A sum of squares for the transverse-field Ising model on an infinite chain of period two

Each site has a spin ½ with Pauli matrices X, Y, Z, and a string is a product of these. H is the sum of h over all shifts of the site numbers by multiples of 2. Enclose the ground-state energy per cell, e₀, for
  (a) h = 4Z₁Z₂ + 2Z₂Z₃ − 3X₁ − 2X₂
  (b) h = −2Z₁Z₂ − Z₂Z₃ − 3X₁ − 2X₂

Bounds are rounded outwards (lower ones down, upper ones up). Unless stated otherwise, percentages come from the rounded numbers as printed.

(a) Giving each term its own lowest eigenvalue, e₀ ≥ −11. The aim is to write the energy as a constant plus squares A†A, whose means cannot be negative. H is unchanged by shifts. Average the ground state over them, and write ≃ between operators that then have equal means. In A†A, two strings with real coefficients leave a cross term only if they commute, and a relative factor i reverses that. Take
  A₁ = 4 + 2Z₃Z₄ − 3X₄ − iZ₂Y₃ − 2Z₂Z₄
    A₁†A₁ = 34 + 16Z₃Z₄ − 24X₄ − 16Z₂Z₄ − 4Z₂X₃Z₄ − 8Z₂Z₃ ≃ 34 + 16Z₁Z₂ − 24X₂ − 16Z₂Z₄ − 4Z₂X₃Z₄ − 8Z₂Z₃
  A₂ = 5 + 3Z₂Z₃ + Z₃Z₄ − 4X₃ + 2iY₃Z₄ + Z₂Z₄
    A₂†A₂ = 56 + 32Z₂Z₃ + 32Z₃Z₄ − 36X₃ + 16Z₂Z₄ + 4Z₂X₃Z₄ ≃ 56 + 32Z₂Z₃ + 32Z₁Z₂ − 36X₁ + 16Z₂Z₄ + 4Z₂X₃Z₄
Let W = A₁†A₁ + A₂†A₂, and compare it with the energy term by term:
operator | coefficient in W | in 12h
Z₁Z₂ | 16 + 32 = 48 | 48
Z₂Z₃ | −8 + 32 = 24 | 24
X₁ | −36 | −36
X₂ | −24 | −24
Z₂Z₄ | −16 + 16 = 0 | 0
Z₂X₃Z₄ | −4 + 4 = 0 | 0
1 | 34 + 56 = 90 | 0
So 12h ≃ W − 90. As ⟨W⟩ ≥ 0, e₀ ≥ −15/2 = −7.5.

For an upper bound, take the state (unnormalized, with Z = 1 on ↑), repeated every two sites:
  2|↑↑⟩ + |↑↓⟩ + 7|↓↑⟩ + |↓↓⟩ on sites 1 and 2, with ⟨X₁⟩ = 6/11, ⟨Z₁⟩ = ⟨Z₁Z₂⟩ = −9/11, ⟨X₂⟩ = 18/55, ⟨Z₂⟩ = 51/55
A term's mean is the product of its parts' means in the blocks. This gives ⟨h⟩ = 4·(−9/11) + 2·(51/55)·(−9/11) − 3·(6/11) − 2·(18/55) = −4284/605 ≤ −7.0809.

Hence −7.5 ≤ e₀ ≤ −7.0809, a gap of 5.9% of the trial energy's depth below the spectrum's mean (at 0). A ring of 12 sites gives −7.150 (uncertified). Of the unrounded lower bound's slack in that ring, in shares rounded to add up, the squares in turn hold 70%, 30%.

(b) Term by term, e₀ ≥ −8. Average as before. Take
  A₁ = 6 − 6X₂ − 3iY₁Z₂ − 2Z₂Z₄
    A₁†A₁ = 85 − 72X₂ − 24Z₂Z₄ + 36Y₁Y₂
  A₂ = 4 − Z₂Z₃ − 2Z₃Z₄ − 3X₃ + iZ₃Y₄
    A₂†A₂ = 31 − 8Z₂Z₃ − 16Z₃Z₄ − 24X₃ + 4Z₂Z₄ − 4X₄ − 6Y₃Y₄ ≃ 31 − 8Z₂Z₃ − 16Z₁Z₂ − 24X₁ + 4Z₂Z₄ − 4X₂ − 6Y₁Y₂
Let W = A₁†A₁ + 6A₂†A₂:
operator | in W | in 48h
Z₁Z₂ | 6·(−16) = −96 | −96
Z₂Z₃ | 6·(−8) = −48 | −48
X₁ | 6·(−24) = −144 | −144
X₂ | −72 + 6·(−4) = −96 | −96
Z₂Z₄ | −24 + 6·4 = 0 | 0
Y₁Y₂ | 36 + 6·(−6) = 0 | 0
1 | 85 + 6·31 = 271 | 0
So 48h ≃ W − 271. Thus e₀ ≥ −271/48 ≥ −5.6459.

For an upper bound, start from the state with X₁ = X₂ = 1, repeated every two sites. With c = cos θ and s = sin θ, U = exp(iθG/2) has U†PU = cP + i·sPG if P anticommutes with G. Apply U, with all its repeats, in turn for
  G = Y₁Z₂, c₁ = 12/13, s₁ = 5/13
  G = Y₂Z₃, c₂ = 40/41, s₂ = 9/41
Only products of the fixed strings have nonzero means in the starting state, so ⟨Z₁Z₂⟩ = s₁c₂ = 200/533, ⟨Z₂Z₃⟩ = c₁s₂ = 108/533, ⟨X₁⟩ = ⟨X₂⟩ = c₁c₂ = 480/533. This gives ⟨h⟩ = −2·(200/533) − 108/533 − 3·(480/533) − 2·(480/533) = −2908/533 ≤ −5.4559.

Hence −5.6459 ≤ e₀ ≤ −5.4559, a gap of 3.5% of the trial energy's depth below the spectrum's mean (at 0). A ring of 12 sites gives −5.502. The squares hold 65%, 35%.